10 repelling beads joined by 12 springs into a subdivided tetrahedron

Classical beads a to j move in a plane. Each of the springs ab, af, bc, bi, cd, de, dj, ef, fg, gh, hi, hj has the energy r²/2, and each of the 45 pairs of beads adds 1/r, r being their distance. Springs can cross. Enclose the lowest energy E₀.

Bounds are rounded outwards (lower ones down, upper ones up), the best c down, and energies in other dimensions up. Unless stated otherwise, gaps come from the printed bounds.

For any w > 0, 1/r ≥ m(w) − wr²/2 with m = (3/2)w^(1/3), and equality at w = 1/r³. Giving each pair a weight w leaves Σ m(w) plus a quadratic form in the positions, with the matrix Ω = L − L(w), where L is the springs' graph Laplacian and L(w) that of the weights. So Ω ⪰ 0 proves E₀ ≥ Σ m(w).

Equal weights. The degrees are 2, 3, 2, 3, 2, 3, 2, 3, 2, 2, and det(λ − L) = λ(λ − 1)³(λ − 2)²(λ − 4)³(λ − 5). Its lowest nonzero root, 1, must cover the eigenvalue 10w of L(w), so w = 0.1 and E₀ ≥ 31.33.

Paths. There are 12, 18, 12, 3 pairs at graph distances D = 1, 2, 3, 4. Try w = c/D³. By Cauchy–Schwarz a pair's r² is at most D times the sum of r² along a shortest path, so it loads each spring there by c/D², shared equally among such paths. The loads, divided by c, are
ab af bc bi cd de dj ef fg gh hi hj: 1 + 3/4 + 3/9 + 1/16 = 2.1458
Loads up to 1 keep Ω ⪰ 0, so c ≈ 0.4660. The unrounded c gives m ≈ 1.1629, 0.5815, 0.3876, 0.2907 and E₀ ≥ 29.94. Testing Ω directly allows c = 0.6035, for 32.64.

Free weights. E is convex in the Gram matrix of the beads, so its minimum in 9 dimensions is easy to find, and its unrounded distances give the best w, here rounded down.
pairs | D | r | w | m | r in 2D
ab af bc bi cd de dj ef fg gh hi hj | 1 | 1.366 | 0.392 | 1.0978 | 1.18–1.76
ac ae ag ai ce ci cj eg ej gi gj ij | 2 | 2.219 | 0.0915 | 0.6759 | 1.40–2.73
bd bf bh df dh fh | 2 | 2.253 | 0.0874 | 0.6657 | 1.63–2.91
ad ah be bg bj cf ch dg di eh fi fj | 3 | 2.620 | 0.0555 | 0.5722 | 1.19–3.31
aj cg ei | 4 | 3.138 | 0.0323 | 0.4777 | 1.02–3.83
Ω has the diagonal 0.707, 1.395, 0.707, 1.395, 0.707, 1.395, 0.707, 1.395, 0.707, 0.707, and exact elimination finds only the positive pivots 0.707, 0.872, 0.374, 0.609, 0.334, 0.142, 0.005, 0.009, 0.001. So E₀ ≥ 33.57. Weights of 14 digits (<0.01 s) give 33.58, and with the best of 150 descents in 2D,
33.58 ≤ E₀ ≤ 35.89.

Relative to the upper bound, the gap is 13% with equal weights, 17% with paths, 9.1% with the best c and 6.4% with free weights. The relaxed optimum spans 3 dimensions (numerically), with Σx² = 7.46, 7.46, 7.46 along its principal axes. The trial has Σx² = 11.9, 11.8. Of the gap, from unrounded values, 2.2% is the quadratic form Ω, and the tangents lose 97.8%, led by the rows of ad (37.6%), aj (24.3%) and ac (18.5%). The best energies found in 1D (47.09) and in 3D (33.59) obey the same bound.